H₅⁴⁺ as an irregular cluster: a lower bound from the local energy, built term by term

An electron moves around these fixed nuclei, with positions (x, y, z) in bohr:
  1: charge 1 at (0.4, −1.3, −0.9)
  2: charge 1 at (0.1, −1, 1.5)
  3: charge 1 at (−0.4, 2.2, 0.2)
  4: charge 1 at (2.7, 0.3, −0.4)
  5: charge 1 at (−2.8, −0.2, −0.5)
E is the ground-state energy. In atomic units, without the constant repulsion between the nuclei, H = −∇²/2 + V, where V is the sum over the nuclei of −(charge)/(distance from the nucleus). Write Δ for ∇².
A variational calculation with many Gaussians gives E ≈ −1.9691 (computed). The task is to prove a lower bound without a basis set.

Terms that are alike share a coefficient, and are written as sums:
  Σ is over all the nuclei
  Σ_A is over nucleus 1
  Σ_B is over nucleus 2
  Σ_C is over nucleus 3
  Σ_D is over nucleus 4
  Σ_F is over nucleus 5
  Σ_K is over the pair (1, 2), 2.4 apart
  Σ_L is over the pair (1, 4), 2.8 apart
  Σ_M is over the pair (1, 5), 3.4 apart
  Σ_O is over the pair (3, 5), 3.5 apart
  Σ_P is over the pair (2, 3), 3.5 apart
Inside a sum, a is the electron's distance from the first nucleus and b from the second. So |∇a| = 1 and Δa = 2/a, and c = ∇a·∇b is the cosine of the angle between the directions to the two nuclei. Also r² = x² + y² + z².

The local energy of φ = exp(−S) is
  W = Hφ/φ = V + ΔS/2 − |∇S|²/2.
For any state ψ, integration by parts gives ⟨ψ|H − W|ψ⟩ = ∫|∇ψ − ψ∇φ/φ|²/2 ≥ 0, so E ≥ inf W (Barta's inequality). Here S must be finite inside the region. It may have cusps, but no kink across a surface, which would add a delta function to W. W is concave in the coefficients of S, so optimizing them is a convex problem with one constraint for each configuration, and only a few constraints are active. Adding a multiple of f to S changes W at the rate Δf/2 − ∇S·∇f. It can raise the best bound by at most its coefficient times the sum of these rates, weighted by the active constraints' Lagrange multipliers. Limits are for ε → 0⁺. Where W diverges, the constraint is that its leading coefficient is not negative, and the rates are those of that coefficient. The rates use the printed coefficients. Multipliers and optimized values are only computed. The multipliers add up to 1, apart from those where W diverges, and negligible ones are left out. “Proved” means that W ≥ the bound was verified for all configurations by interval arithmetic on boxes, with 1/r as a coordinate far away, and with each pole bounded through its coefficient. Proved bounds are rounded down, and the gaps and their percentages come from the bounds and E as printed.

Start with S = α Σ_A(a) + β Σ_B(a) + γ Σ_C(a) + δ Σ_D(a) + η Σ_F(a), a product of orbitals on all the nuclei. W's poles at the nuclei must not be negative, so α ≥ 1, β ≥ 1, γ ≥ 1, δ ≥ 1 and η ≥ 1. But far away all the ∇a are parallel, so |∇S|² tends to at least 25, and the best bound is only −25/2. S needs each cusp only near its own nucleus.

Each new term comes from a scan of simple ones, with additive constants sized from the variational calculation. Every candidate in turn is added, with all the coefficients roughly optimized, and one is picked by how close its bound comes to the computed E, with a penalty for a long formula. The other candidates shown are sampled afterwards, favouring those that gain, but leaving out any that beat it or nearly tie. Pairs of the candidates shown are tried too, though some may be skipped. A pair is kept only if it looks clearly better than those tried that include the term picked and have no tiny coefficient. The search also tries dropping a term that it added earlier, or changing any additive constant in it. These tries are reported only when they are adopted.

Round 1. About 370 candidates are tried for a term ζf, including these:
  f = Σ_M(ln(5 + ab)), Δf = Σ_M(2a/(b(5 + ab)) + 2b/(a(5 + ab)) + 2c/(5 + ab) − a²/(5 + ab)² − b²/(5 + ab)² − 2abc/(5 + ab)²).
  f = Σ_M(1/(5 + ab)), Δf = Σ_M(−2a/(b(5 + ab)²) − 2b/(a(5 + ab)²) − 2c/(5 + ab)² + 2a²/(5 + ab)³ + 2b²/(5 + ab)³ + 4abc/(5 + ab)³).
  f = ln(Σ(exp(−0.8a))), for which, with m for the sum, ∇m = Σ((−0.8 exp(−0.8a))∇a), Δm = Σ((0.64 − 1.6/a) exp(−0.8a)) and Δf = Δm/m − |∇m|²/m².
  f = Σ_M(ln(2 + ab)), Δf = Σ_M(2a/(b(2 + ab)) + 2b/(a(2 + ab)) + 2c/(2 + ab) − a²/(2 + ab)² − b²/(2 + ab)² − 2abc/(2 + ab)²).
With all the coefficients optimized again:
  f | best ζ | bound
  Σ_M(ln(5 + ab)) | 2.5 | −6.37
  Σ_M(1/(5 + ab)) | −15 | −6.72
  ln(Σ(exp(−0.8a))) | −1.6 | −2.06
  Σ_M(ln(2 + ab)) | 1.3 | −6.77
Keep ln(Σ(exp(−0.8a))), so that S = α Σ_A(a) + β Σ_B(a) + γ Σ_C(a) + δ Σ_D(a) + η Σ_F(a) + ζ ln(Σ(exp(−0.8a))).
With ζ = −1.57, η = −0.03, δ = −0.02, γ = 0.1, β = 0.087 and α = 0.18, E ≥ −2.07 is proved, which leaves a gap of 0.10 to the computed E.
At the optimum, the active constraints are:
  (1) (0.57, −0.194, 0.091), 1.5 from nucleus 1: multiplier 0.54
  (2) (0.35, −1.47, −1.62), 0.74 from nucleus 1: multiplier 0.31
  (3) (−0.02, −1.13, 1.93), 0.46 from nucleus 2: multiplier 0.15
  (4) (2.7 + ε, 0.3, −0.4), on nucleus 4: εW → δ − 0.651ζ − 1 (to three digits), multiplier 0.044

Round 2. About 350 candidates are tried for a term κf, including these:
  f = y²/(5 + r²)², Δf = 2/(5 + r²)² − 28y²/(5 + r²)³ + 24r²y²/(5 + r²)⁴.
  f = x²y²/(2 + r²)², Δf = 2x²/(2 + r²)² + 2y²/(2 + r²)² − 44x²y²/(2 + r²)³ + 24r²x²y²/(2 + r²)⁴.
  f = x²y²/(5 + r²)², Δf = 2x²/(5 + r²)² + 2y²/(5 + r²)² − 44x²y²/(5 + r²)³ + 24r²x²y²/(5 + r²)⁴.
  f = Σ_A(√(2 + a²)), Δf = Σ_A(3/√(2 + a²) − a²/((2 + a²)√(2 + a²))).
With all the coefficients optimized again:
  f | rates at (1), (2), (3), (4) | weighted sum | best κ | bound
  y²/(5 + r²)² | 0.036, 0.0033, 0.0060, 0 | 0.021 | 1.0 | −2.051
  x²y²/(2 + r²)² | 0.053, 0.044, 0.026, 0 | 0.046 | 0.092 | −2.064
  x²y²/(5 + r²)² | 0.012, 0.021, 0.013, 0 | 0.015 | 0.21 | −2.064
  Σ_A(√(2 + a²)) | 0.37, 0.21, −0.89, 0 | 0.13 | 0.16 | −2.053
Keep y²/(5 + r²)², so that S = α Σ_A(a) + β Σ_B(a) + γ Σ_C(a) + δ Σ_D(a) + η Σ_F(a) + ζ ln(Σ(exp(−0.8a))) + κy²/(5 + r²)².
With κ = 1, ζ = −1.55, η = 0, δ = −0.008, γ = 0.05, β = 0.1 and α = 0.18, E ≥ −2.055 is proved, which leaves a gap of 0.086.

Round 3. About 350 candidates are tried for a term νf, including these:
  f = Σ_A(ln(1 + a)), Δf = Σ_A(2/(a(1 + a)) − 1/(1 + a)²).
  f = Σ_L((a − b)⁴), Δf = Σ_L(8(a − b)³/a − 8(a − b)³/b + 24(1 − c)(a − b)²).
  f = ln(Σ_A(exp(−2a)) + Σ_B(exp(−2a)) + Σ_C(exp(−2a)) + Σ_D(exp(−2a)) + 2 Σ_F(exp(−2a))).
  f = ln(Σ(1/(3 + a))), for which, with m for the sum, ∇m = Σ((−1/(3 + a)²)∇a), Δm = Σ(2/(3 + a)³ − 2/(a(3 + a)²)) and Δf = Δm/m − |∇m|²/m².
With all the coefficients optimized again:
  f | best ν | bound
  Σ_A(ln(1 + a)) | −0.19 | −2.042
  Σ_L((a − b)⁴) | no gain (meaning under about 1% of what is left to gain)
  ln(Σ_A(exp(−2a)) + Σ_B(exp(−2a)) + Σ_C(exp(−2a)) + Σ_D(exp(−2a)) + 2 Σ_F(exp(−2a))) | 0.0089 | −2.049
  ln(Σ(1/(3 + a))) | 1.9 | −2.039
Keep ln(Σ(1/(3 + a))), so that S = α Σ_A(a) + β Σ_B(a) + γ Σ_C(a) + δ Σ_D(a) + η Σ_F(a) + ζ ln(Σ(exp(−0.8a))) + κy²/(5 + r²)² + ν ln(Σ(1/(3 + a))).
With ν = 2, κ = 0.8, ζ = −1.79, η = 0.07, δ = 0.08, γ = 0.07, β = 0.144 and α = 0.21, E ≥ −2.043 is proved, which leaves a gap of 0.074.
At the optimum, the active constraints with the largest multipliers, apart from those where W diverges, are:
  (1) (0.46, 0.25, 0.18), 1.9 from nuclei 1 and 2: multiplier 0.448
  (2) (0.48, −2.03, −1.36), 0.87 from nucleus 1: multiplier 0.34
  (3) (−0.5, −1.3, 0), 1.3 from nucleus 1: multiplier 0.2
  (4) (0, −1, 2), 0.51 from nucleus 2: multiplier 0.01

Round 4. About 340 candidates are tried for a term τf, including these:
  f = Σ_P((a − b)²), Δf = Σ_P(12 − 4a/b − 4b/a − 4c).
  f = x²/(5 + r²), Δf = 2/(5 + r²) − 14x²/(5 + r²)² + 8r²x²/(5 + r²)³.
  f = ln(Σ_A(exp(−a)) + Σ_B(exp(−a)) + Σ_C(exp(−a)) + Σ_D(exp(−a)) + 0.5 Σ_F(exp(−a))).
  f = y/√(0.5 + r²), Δf = 3r²y/((0.5 + r²)²√(0.5 + r²)) − 5y/((0.5 + r²)√(0.5 + r²)).
  f = y/√(5 + r²), Δf = 3r²y/((5 + r²)²√(5 + r²)) − 5y/((5 + r²)√(5 + r²)).
  f = ln(Σ_A(exp(−a)) + Σ_B(exp(−a)) + Σ_C(exp(−a)) + Σ_D(exp(−a)) + 2 Σ_F(exp(−a))).
With all the coefficients optimized again:
  f | best τ | bound
  Σ_P((a − b)²) | no gain
  x²/(5 + r²) | 0.090 | −2.034
  ln(Σ_A(exp(−a)) + Σ_B(exp(−a)) + Σ_C(exp(−a)) + Σ_D(exp(−a)) + 0.5 Σ_F(exp(−a))) | no gain
  y/√(0.5 + r²) | −0.0041 | −2.038
  y/√(5 + r²) | no gain
  ln(Σ_A(exp(−a)) + Σ_B(exp(−a)) + Σ_C(exp(−a)) + Σ_D(exp(−a)) + 2 Σ_F(exp(−a))) | 0.66 | −2.027
Keep ln(Σ_A(exp(−a)) + Σ_B(exp(−a)) + Σ_C(exp(−a)) + Σ_D(exp(−a)) + 2 Σ_F(exp(−a))), so that S = α Σ_A(a) + β Σ_B(a) + γ Σ_C(a) + δ Σ_D(a) + η Σ_F(a) + ζ ln(Σ(exp(−0.8a))) + κy²/(5 + r²)² + ν ln(Σ(1/(3 + a))) + τ ln(Σ_A(exp(−a)) + Σ_B(exp(−a)) + Σ_C(exp(−a)) + Σ_D(exp(−a)) + 2 Σ_F(exp(−a))).
With τ = 0.7, ν = 2.2, κ = 1, ζ = −2.83, η = 0.07, δ = 0.05, γ = 0.037, β = 0.12 and α = 0.17, E ≥ −2.03 is proved, which leaves a gap of 0.061.
At the optimum, the active constraints with the largest multipliers are:
  (1) (−0.5, −0.8, −0.1), 1.3 from nucleus 1: multiplier 0.38
  (2) (0.4, −0.2, 2), 0.99 from nucleus 2: multiplier 0.26
  (3) (0.9, −1.7, −0.8), 0.65 from nucleus 1: multiplier 0.24
  (4) (0.38, −0.47, −1.44), 0.99 from nucleus 1: multiplier 0.11

Round 5. About 330 candidates are tried for a term ξf, including these:
  f = Σ_K(a/(5 + b)), Δf = Σ_K(2/(a(5 + b)) − 2a/(b(5 + b)²) − 2c/(5 + b)² + 2a/(5 + b)³).
  f = ln(0.5 Σ_A(exp(−1.2a)) + Σ_B(exp(−1.2a)) + Σ_C(exp(−1.2a)) + Σ_D(exp(−1.2a)) + Σ_F(exp(−1.2a))).
  f = ln(Σ_A(exp(−0.8a)) + Σ_B(exp(−0.8a)) + Σ_C(exp(−0.8a)) + 2 Σ_D(exp(−0.8a)) + Σ_F(exp(−0.8a))).
  f = Σ_F(ln(5 + a)), Δf = Σ_F(2/(a(5 + a)) − 1/(5 + a)²).
  f = Σ_P(ln(5 + ab)), Δf = Σ_P(2a/(b(5 + ab)) + 2b/(a(5 + ab)) + 2c/(5 + ab) − a²/(5 + ab)² − b²/(5 + ab)² − 2abc/(5 + ab)²).
With all the coefficients optimized again:
  f | best ξ | bound
  Σ_K(a/(5 + b)) | no gain
  ln(0.5 Σ_A(exp(−1.2a)) + Σ_B(exp(−1.2a)) + Σ_C(exp(−1.2a)) + Σ_D(exp(−1.2a)) + Σ_F(exp(−1.2a))) | 0.17 | −2.024
  ln(Σ_A(exp(−0.8a)) + Σ_B(exp(−0.8a)) + Σ_C(exp(−0.8a)) + 2 Σ_D(exp(−0.8a)) + Σ_F(exp(−0.8a))) | 0.80 | −2.018
  Σ_F(ln(5 + a)) | 0.57 | −2.026
  Σ_P(ln(5 + ab)) | no gain
Keep ln(Σ_A(exp(−0.8a)) + Σ_B(exp(−0.8a)) + Σ_C(exp(−0.8a)) + 2 Σ_D(exp(−0.8a)) + Σ_F(exp(−0.8a))), so that S = α Σ_A(a) + β Σ_B(a) + γ Σ_C(a) + δ Σ_D(a) + η Σ_F(a) + ζ ln(Σ(exp(−0.8a))) + κy²/(5 + r²)² + ν ln(Σ(1/(3 + a))) + τ ln(Σ_A(exp(−a)) + Σ_B(exp(−a)) + Σ_C(exp(−a)) + Σ_D(exp(−a)) + 2 Σ_F(exp(−a))) + ξ ln(Σ_A(exp(−0.8a)) + Σ_B(exp(−0.8a)) + Σ_C(exp(−0.8a)) + 2 Σ_D(exp(−0.8a)) + Σ_F(exp(−0.8a))).
With ξ = 0.8, τ = 0.86, ν = 2.1, κ = 1, ζ = −3.82, η = 0.093, δ = 0.107, γ = 0.01, β = 0.104 and α = 0.13, E ≥ −2.02 is proved, which leaves a gap of 0.051.

Round 6. About 320 candidates are tried for a term θf, including these:
  f = ln(2 Σ_A(exp(−a)) + Σ_B(exp(−a)) + Σ_C(exp(−a)) + Σ_D(exp(−a)) + Σ_F(exp(−a))).
  f = Σ_O(ln(a² + b²)), Δf = Σ_O(12/(a² + b²) − 4a²/(a² + b²)² − 4b²/(a² + b²)² − 8abc/(a² + b²)²).
  f = Σ_P(1/(a² + b²)), Δf = Σ_P(−12/(a² + b²)² + 8a²/(a² + b²)³ + 8b²/(a² + b²)³ + 16abc/(a² + b²)³).
  f = ln(0.5 Σ_A(exp(−a)) + Σ_B(exp(−a)) + Σ_C(exp(−a)) + Σ_D(exp(−a)) + Σ_F(exp(−a))).
  f = Σ_P(ln(5 + (a − b)²)), Δf = Σ_P(4(a − b)/(a(5 + (a − b)²)) − 4(a − b)/(b(5 + (a − b)²)) + 4(1 − c)/(5 + (a − b)²) + 8(a − b)²(c − 1)/(5 + (a − b)²)²).
  f = ln(Σ_A(exp(−a)) + 2 Σ_B(exp(−a)) + Σ_C(exp(−a)) + Σ_D(exp(−a)) + Σ_F(exp(−a))).
With all the coefficients optimized again:
  f | best θ | bound
  ln(2 Σ_A(exp(−a)) + Σ_B(exp(−a)) + Σ_C(exp(−a)) + Σ_D(exp(−a)) + Σ_F(exp(−a))) | no gain
  Σ_O(ln(a² + b²)) | no gain
  Σ_P(1/(a² + b²)) | no gain
  ln(0.5 Σ_A(exp(−a)) + Σ_B(exp(−a)) + Σ_C(exp(−a)) + Σ_D(exp(−a)) + Σ_F(exp(−a))) | 0.41 | −2.009
  Σ_P(ln(5 + (a − b)²)) | 0.034 | −2.016
  ln(Σ_A(exp(−a)) + 2 Σ_B(exp(−a)) + Σ_C(exp(−a)) + Σ_D(exp(−a)) + Σ_F(exp(−a))) | 0.25 | −2.014
Keep ln(0.5 Σ_A(exp(−a)) + Σ_B(exp(−a)) + Σ_C(exp(−a)) + Σ_D(exp(−a)) + Σ_F(exp(−a))), so that S = α Σ_A(a) + β Σ_B(a) + γ Σ_C(a) + δ Σ_D(a) + η Σ_F(a) + ζ ln(Σ(exp(−0.8a))) + κy²/(5 + r²)² + ν ln(Σ(1/(3 + a))) + τ ln(Σ_A(exp(−a)) + Σ_B(exp(−a)) + Σ_C(exp(−a)) + Σ_D(exp(−a)) + 2 Σ_F(exp(−a))) + ξ ln(Σ_A(exp(−0.8a)) + Σ_B(exp(−0.8a)) + Σ_C(exp(−0.8a)) + 2 Σ_D(exp(−0.8a)) + Σ_F(exp(−0.8a))) + θ ln(0.5 Σ_A(exp(−a)) + Σ_B(exp(−a)) + Σ_C(exp(−a)) + Σ_D(exp(−a)) + Σ_F(exp(−a))).
With θ = 0.4, ξ = 0.7, τ = 0.8, ν = 2.1, κ = 1, ζ = −4.22, η = 0.09, δ = 0.092, γ = 0.014, β = 0.108 and α = 0.078, E ≥ −2.01 is proved, which leaves a gap of 0.041.

In all, S = 0.078 Σ_A(a) + 0.108 Σ_B(a) + 0.014 Σ_C(a) + 0.092 Σ_D(a) + 0.09 Σ_F(a) − 4.22 ln(Σ(exp(−0.8a))) + y²/(5 + r²)² + 2.1 ln(Σ(1/(3 + a))) + 0.8 ln(Σ_A(exp(−a)) + Σ_B(exp(−a)) + Σ_C(exp(−a)) + Σ_D(exp(−a)) + 2 Σ_F(exp(−a))) + 0.7 ln(Σ_A(exp(−0.8a)) + Σ_B(exp(−0.8a)) + Σ_C(exp(−0.8a)) + 2 Σ_D(exp(−0.8a)) + Σ_F(exp(−0.8a))) + 0.4 ln(0.5 Σ_A(exp(−a)) + Σ_B(exp(−a)) + Σ_C(exp(−a)) + Σ_D(exp(−a)) + Σ_F(exp(−a)))
gives E ≥ −2.01. The gap is 2.1% of the binding energy, −E.